Driven Jaynes–Cummings model with a Stark term and a Kerr term: lowest level of a sector

A doublet (σz = ±1, σ₊ = σ₋† = |↑⟩⟨↓|) couples to an untruncated oscillator a. In units of a's quantum,
H = a†a + σz + 0.25σz a†a + 0.5a†²a² + 1.5(aσ₊ + a†σ₋) + (σ₊ + σ₋).
Enclose the lowest energy E among the states that H connects to |0,↓⟩ (no quanta).

Bounds are rounded outwards (lower ones down, upper ones up). Gaps, misses and percentage errors come from the printed numbers.

aσ₊ annihilates |0,↓⟩, and σ₊ and a†σ₋ alternately generate |0,↓⟩, |0,↑⟩, |1,↓⟩, |1,↑⟩, |2,↓⟩, …. In this chain d(n) = ⟨n|H|n⟩ and β(n) = ⟨n−1|H|n⟩², counting sites from 0.
|j,↓⟩: d(2j) = j − 1 − 0.25j + 0.5j(j−1) = 0.5j² + 0.25j − 1, β(2j) = 2.25j.
|j,↑⟩: d(2j+1) = j + 1 + 0.25j + 0.5j(j−1) = 0.5j² + 0.75j + 1, β(2j+1) = 1.
Thus d = −1, 1, −0.25, 2.25, 1.5, 4.5, 4.25, 7.75, … and β = 0, 1, 2.25, 1, 4.5, 1, 6.75, 1, ….

For any weight q > 0, a link can lower the energy by at most qψ(n)² + (β/q)ψ(n−1)², by a completed square. So H ≥ diag R, with R(n) = d(n) − q(n) − β(n+1)/q(n+1) and q(0) = 0. The weights q(2j) = j and q(2j+1) = 1 give
R(2j) = 0.5j² + 0.25j − 1 − j − 1 = 0.5j² − 0.75j − 2,
R(2j+1) = 0.5j² + 0.75j + 1 − 1 − 2.25 = 0.5j² + 0.75j − 2.25.
So R = −2, −2.25, −2.25, −1, −1.5, … and E ≥ R(1) = −2.25.

Now keep sites 0 to 6 exact. For the tail, q(2j) = 1.5j and q(2j+1) = 4 give
R(2j) = 0.5j² + 0.25j − 1 − 1.5j − 0.25 = 0.5j² − 1.25j − 1.25,
R(2j+1) = 0.5j² + 0.75j + 1 − 4 − 1.5 = 0.5j² + 0.75j − 4.5.
Beyond site 6, R(n) ≥ R(8) = 1.75 ≥ x = −1.891, so there the pivots of H − x, eliminated inwards by p(n) = d(n) − x − β(n+1)/p(n+1), are at least q(n). From q(7) = 4, rounding down:
p(6): 6.141 − 1/4 → 5.891
p(5): 6.391 − 6.75/5.891 → 5.245
p(4): 3.391 − 1/5.245 → 3.2
p(3): 4.141 − 4.5/3.2 → 2.734
p(2): 1.641 − 1/2.734 → 1.275
p(1): 2.891 − 2.25/1.275 → 1.126
p(0): 0.891 − 1/1.126 → 0.002
All are positive, so E ≥ −1.891. The state ψ = (19, −17, 20, −7, 5, −1) has Σψ² = 1125 and Σdψ² = −361 + 289 − 100 + 110.25 + 37.5 + 4.5 = −19.75, and the links subtract 2(323√1 + 340√2.25 + 140√1 + 35√4.5 + 5√1) ≥ 2104.4, so ⟨H⟩ ≤ (−19.75 − 2104.4)/1125 ≤ −1.888.

The coupling lowers the level by S = d(0) − E ≈ 0.890. Each row is a separate certificate, whose pivots keep more digits than the worked ones.
last site kept | lower (pivots) | upper (chain cut there) | gap/S | time
1 | −3.25 (tail) | −1.41 | 2.1 | 5 ms
2 | −3.25 (tail) | −1.77 | 1.7 | 3 ms
3 | −1.895 | −1.846 | 0.055 | 3 ms
5 | −1.89016 | −1.88916 | 0.0011 | 3 ms
6 | −1.889864 | −1.889828 | 4.0e-5 | 3 ms
8 | −1.889843647 | −1.889843603 | 4.9e-8 | 4 ms
(tail): set by the least R further out.

The bound −2.25 misses by 40% of S, of which 44% is ⟨R⟩ − R(1) and 56% the dropped squares. Uncertified, ⟨a†a⟩ ≈ 0.444 and ⟨σz⟩ ≈ −0.394.

Second-order perturbation theory about site 0 gives −1 − 1/2 ≈ −1.500, which is too high by 44% of S. Fourth order adds (1/2²)(1/2 − 2.25/0.75) ≈ −0.625, and the sum, −2.125, is too low by 26% of S.

With the couplings scaled by λ, new round weights, and the miss and S taken from each row's upper bound:
λ | bound from the least R | E | its miss/S
0.25 | −1.0500 | [−1.0338, −1.0337] | 48%
0.5 | −1.2000 | [−1.1675, −1.1674] | 19%
1.5 | −3.625 | [−2.931, −2.930] | 36%
2 | −5.100 | [−4.113, −4.112] | 32%
3 | −8.35 | [−6.76, −6.75] | 28%